A spin glass with local fields on the square lattice, repeating every 24 sites

The infinite square lattice consists of the integer points (x, y), with metric R² = x² + y². Spins σ = ±1 have H = −Σ J σσ′ − Σ η σ, with bonds on the pairs at R² = 1. The couplings have periods (6,0) and (0,4). Counting x from 0 along each row, the rows y = 0 to 3 of a cell are abcdef, ghijkl, mnopqr, stuvwx. Two letters name a bond, which may cross into the next cell. Unless listed, J = 1 and η = 0.

Sample 1: J = −1 on af, ci, op; η = −1 on h, p, q; η = 1 on b, i; η = −2 on c, s, v; η = 2 on e, m, r.
Sample 2: J = −1 on gl, kq, lr, no; η = −1 on a; η = 1 on n; η = −2 on f, i, j, k; η = 2 on m.
Sample 3: J = −1 on af, cu, de, ef, ew, fx, jp, kl, mn, uv; η = −1 on r; η = 1 on b, c, f, n; η = −2 on e, l, t, v; η = 2 on d, u, x.
Sample 4: J = −1 on bc, bt, cd, dv, ek, gh, hi, jp, st, sx, vw; η = −1 on d, o; η = 1 on c, p, x; η = −2 on l, m; η = 2 on g, n, q, s, v.

Bound each sample's ground-state energy per cell, E₀, over all configurations of the infinite lattice.

Per cell, E = −S + 2W, where S is the sum of the strengths |J| and |η|, and W is that sum over the broken (positive) terms. A loop with a negative product of J, or a path [a…b] with a negative product of J and its two end fields, must break one of these terms. If such loops and paths are weighted so that those through each term add to at most its strength, their total weight is at most W. Those tried here repeat no letter, paths have at most 6 terms, and loops must close in the infinite lattice.

Sample 1 has S = 65. Its shortest candidates have 3 terms ([bc], [bh], [hi], [ms], [qr]), and the best weights give W ≥ 4. Breaking ms, qr, b, h in every cell (a single letter is a field) would pay for these, but gives aflg no break. Allowing up to 4, 5 terms (27, 69 candidates) gives 10, 11.
The certificate puts weight 1 on [bc], [hi], [ms], aflg, cdji, opvu, [ewv], [edv], [pqr], [mnts], [qklr]. So E₀ ≥ −65 + 2·11 = −43.
Setting σ = −1 on the whole cell breaks af, ci, op, b, e, i, m, r, so W = 11 and E₀ = −43. The shortest loops and paths proved 36% of W. A ground state can break terms with spare strength only at zero density, and here these are ab, as, bh, bt, cu, ef, ek, fx, gh, gm, hn, io, jk, jp, mr, no, qw, rx, sx, tu, wx, c.

Sample 2 has S = 60. Its shortest candidates have 4 terms ([agm], [asm], [ihn], aflg, hion, jkqp, nout), and the best weights give W ≥ 5. Breaking ag, as, jk, no, n in every cell would pay for these, but gives [fxrm] no break. Allowing up to 5, 6 terms (23, 77 candidates) gives 6, 7.
The certificate puts weight 1 on aflg, nout, [asm], [ihn], [fxrm], jklrqp, [fewqk]. So E₀ ≥ −60 + 2·7 = −46.
Setting σ = +1 only on l breaks fl, kl, kq, no, m, n, so W = 7 and E₀ = −46. The shortest loops and paths proved 71% of W.

Sample 3 has S = 67. Its shortest candidates have 3 terms ([bt], [cu], [dv], [fl], [fx], [nt], [rx], [tu]), and the best weights give W ≥ 6. Breaking cu, dv, rx, f, t in every cell would pay for these, but gives aflg no break. Allowing up to 4, 5, 6 terms (35, 80, 243 candidates) gives 25/2, 40/3, 14.
The certificate puts weight 1 on [dv], mnts; 1/2 on [fl], [fx], [rx], [tu], dekj, efxw, ijpo, jkqp, klrq, opvu, [cbt], [ekl], [vwx], [bagl], [bafe], [dcbt], [ewvu], [edcu], [lghn], aflrmg, [ciout], [djicu], [nhgmr], [vpqrx]. So E₀ ≥ −67 + 2·14 = −39.
Setting σ = +1 only on b, c, d, f, h, i, j, k, n, o, u breaks ab, bt, cu, dv, ek, ew, fl, gh, kq, nt, op, tu, x, so W = 14 and E₀ = −39. The shortest loops and paths proved 43% of W. Strength is spare on as, bh, hi, no, qw, sx.

Sample 4 has S = 67. Its shortest candidates have 3 terms ([gl], [gm], [mn], [ms], [no], [op], [sx]), and the best weights give W ≥ 5. Breaking gl, sx, m, o in every cell would pay for these, but gives abhg no break. Allowing up to 4, 5 terms (34, 84 candidates) gives 13, 14.
The certificate puts weight 1 on [gm], [gl], [mn], [op], abhg, cdji, eflk, hion, jkqp, mrxs, [lrq], [nts], [vwx], [dewq]. So E₀ ≥ −67 + 2·14 = −39.
Setting σ = −1 only on b, d, e, h breaks ab, dj, ef, ew, hn, jp, st, sx, vw, l, m, o, so W = 14 and E₀ = −39. The shortest loops and paths proved 36% of W. Strength is spare on af, as, bc, bt, cu, dv, fx, ou, pv, tu, uv, c, s, v.

All this took 0.5 s, with the cell's loops and paths already listed.